Certifying the spin gap of a C₁₂H₁₀ cation with one square and one hexagon in the extended Hubbard model

The neutral parent is C₁₂H₁₀, with the SMILES [CH2]C(=C)c1cc([CH2])c2c(c1)C=C2. Its 12 carbons, numbered in that order, have one π orbital each, and the 13 bonds are 1–2–3, 4–5–6–7, 8–9–10, 11–12, 2–4, 4–10, 6–8, 8–12 and 9–11. The Hamiltonian is H = −t Σ hᵢⱼ + U Σ nᵢ↑nᵢ↓ + V Σ (nᵢ − 1)(nⱼ − 1), where hᵢⱼ = Σσ (c†ᵢσ cⱼσ + h.c.) hops along a bond. Here t = 1, U = 4 and V = 1.5 on the bonds, so energies are in units of t.

For 11 π electrons in this finite lattice model, E(S) is the lowest energy with total spin S. Which spin lies lowest, and by how much?

Bounds are rounded outwards (lower ones down, upper ones up). Gaps and ratios come from the rounded numbers.

The Hückel levels are ±2.445, ±1.913, ±1.474, ±1.036, ±0.343 and 0 (twice), so 11 free electrons leave an open shell, with one in the two orbitals at 0. That level is spanned by |1⟩ − |3⟩ and |7⟩ − |8⟩ + |11⟩, which share no atom. The table has the first four of the six possible spins.

S | multiplets | free electrons | E(S) ≤ (Lanczos vector)
1/2 | 339,768 | −14.42 | −9.893
3/2 | 283,140 | −14.08 | −9.758
5/2 | 94,380 | −12.70 | −8.827
7/2 | 13,728 | −10.19 | −7.147

The trial states suggest Δ = E(3/2) − E(1/2) ≈ 0.135, but a positive lower bound on Δ needs a lower bound on E(3/2) above −9.893. We minimize ⟨H⟩ over moments for which ⟨A†B⟩ is a positive semidefinite matrix, and verify the dual solution in interval arithmetic. The sector enters as ⟨A†Z⟩ = 0 for Z = Σnᵢ − 11 and the total Sᶻ − S and S⁺, which annihilate a multiplet's top state. Moments are averaged over the symmetry (1↔3). Rung 0 draws A and B from 1, cᵢσ, nᵢ, nᵢ↑nᵢ↓, cᵢ↑cᵢ↓ and the spins Sᵢ, and each later rung adds a family, all together with adjoints, spin-rotated images and i ↔ j.

rung | added | moments | seconds | E(1/2) ≥ | E(3/2) ≥ | Δ ≥ | Δ ≤
0 | – | 758 and 758 | 2.3 | −15.679 | −15.461 | −5.568 | 5.921
1 | nᵢ↓cᵢ↑ on the 12 atoms | 1092 and 1092 | 4.5 | −14.854 | −14.465 | −4.572 | 5.096
2 | c†ᵢσ cⱼσ′ and cᵢσ cⱼσ′ on the 13 bonds | 3188 and 3188 | 54 | −11.712 | −11.247 | −1.354 | 1.954
3 | Sᶻᵢcⱼ↑ + S⁻ᵢcⱼ↓ on the 13 bonds | 4454 and 4454 | 96 | −11.363 | −11.003 | −1.110 | 1.605

No rung proves Δ > 0: the last leaves 1.245 between the bounds on E(3/2), which is 9.2 times the expected gap. The differences of each rung's two lower bounds, 0.389, 0.465 and 0.360 from rung 1 on, are only estimates. At rung 1, a rotation-invariant mixture with only ⟨S²⟩ ≥ 15/4 has 580 moments and gives E(3/2) ≥ −14.905, a loss of 0.440. Keeping Sᶻ = 3/2 but dropping the condition on S⁺ gives −14.465, with no loss at these digits.

Some uncertified moments at rung 3, beside the symmetry-averaged trial states', are:

moment | S = 1/2, optimum | S = 1/2, trial | S = 3/2, optimum | S = 3/2, trial
⟨Sᶻ₁⟩ | 0.140 | 0.300 | 0.294 | 0.314
⟨Sᶻ₂⟩ | −0.019 | −0.090 | −0.039 | −0.085
⟨Sᶻ₄⟩ | 0.009 | 0.025 | 0.039 | 0.036
⟨Sᶻ₅⟩ | 0.037 | −0.032 | 0.134 | 0.136
⟨Sᶻ₆⟩ | −0.011 | 0.005 | −0.015 | −0.069
⟨Sᶻ₇⟩ | 0.136 | −0.022 | 0.315 | 0.349
⟨Sᶻ₈⟩ | 0.013 | 0.004 | 0.108 | 0.194
⟨Sᶻ₉⟩ | 0.008 | 0.008 | 0.041 | 0.045
⟨h₁₂⟩ | 1.126 | 1.143 | 1.059 | 1.113
⟨h₂₄⟩ | 0.770 | 0.626 | 0.845 | 0.726
⟨h₄₅⟩ | 1.181 | 1.368 | 1.075 | 1.075
⟨h₄,₁₀⟩ | 1.038 | 0.847 | 1.042 | 1.043
⟨h₅₆⟩ | 0.969 | 0.828 | 1.017 | 1.037
⟨h₆₇⟩ | 1.103 | 1.311 | 0.972 | 1.011
⟨h₆₈⟩ | 0.968 | 0.871 | 1.000 | 0.952
⟨h₈₉⟩ | 0.845 | 0.869 | 0.837 | 0.714
electrons per orbital at −1.036 | 1.864 | 1.817 | 1.770 | 1.819
electrons per orbital at −0.343 | 1.452 | 1.746 | 1.053 | 0.996
electrons per orbital at 0.000 | 0.751 | 0.595 | 0.933 | 0.992
electrons per orbital at 0.343 | 0.157 | 0.198 | 0.280 | 0.177
electrons per orbital at 1.036 | 0.090 | 0.133 | 0.096 | 0.118

For other values of V the first rungs give these lower bounds on Δ.

V | E(1/2) ≤ | E(3/2) ≤ | difference | rung 1 | rung 2
0 | −7.957 | −7.928 | 0.029 | −1.267 | −1.102
0.5 | −8.442 | −8.409 | 0.033 | −2.133 | −1.190
1 | −9.048 | −9.000 | 0.048 | −3.202 | −1.288
2 | −11.717 | −10.863 | 0.854 | −5.760 | −1.062
4 | −30.702 | −26.430 | 4.272 | −3.962 | 3.012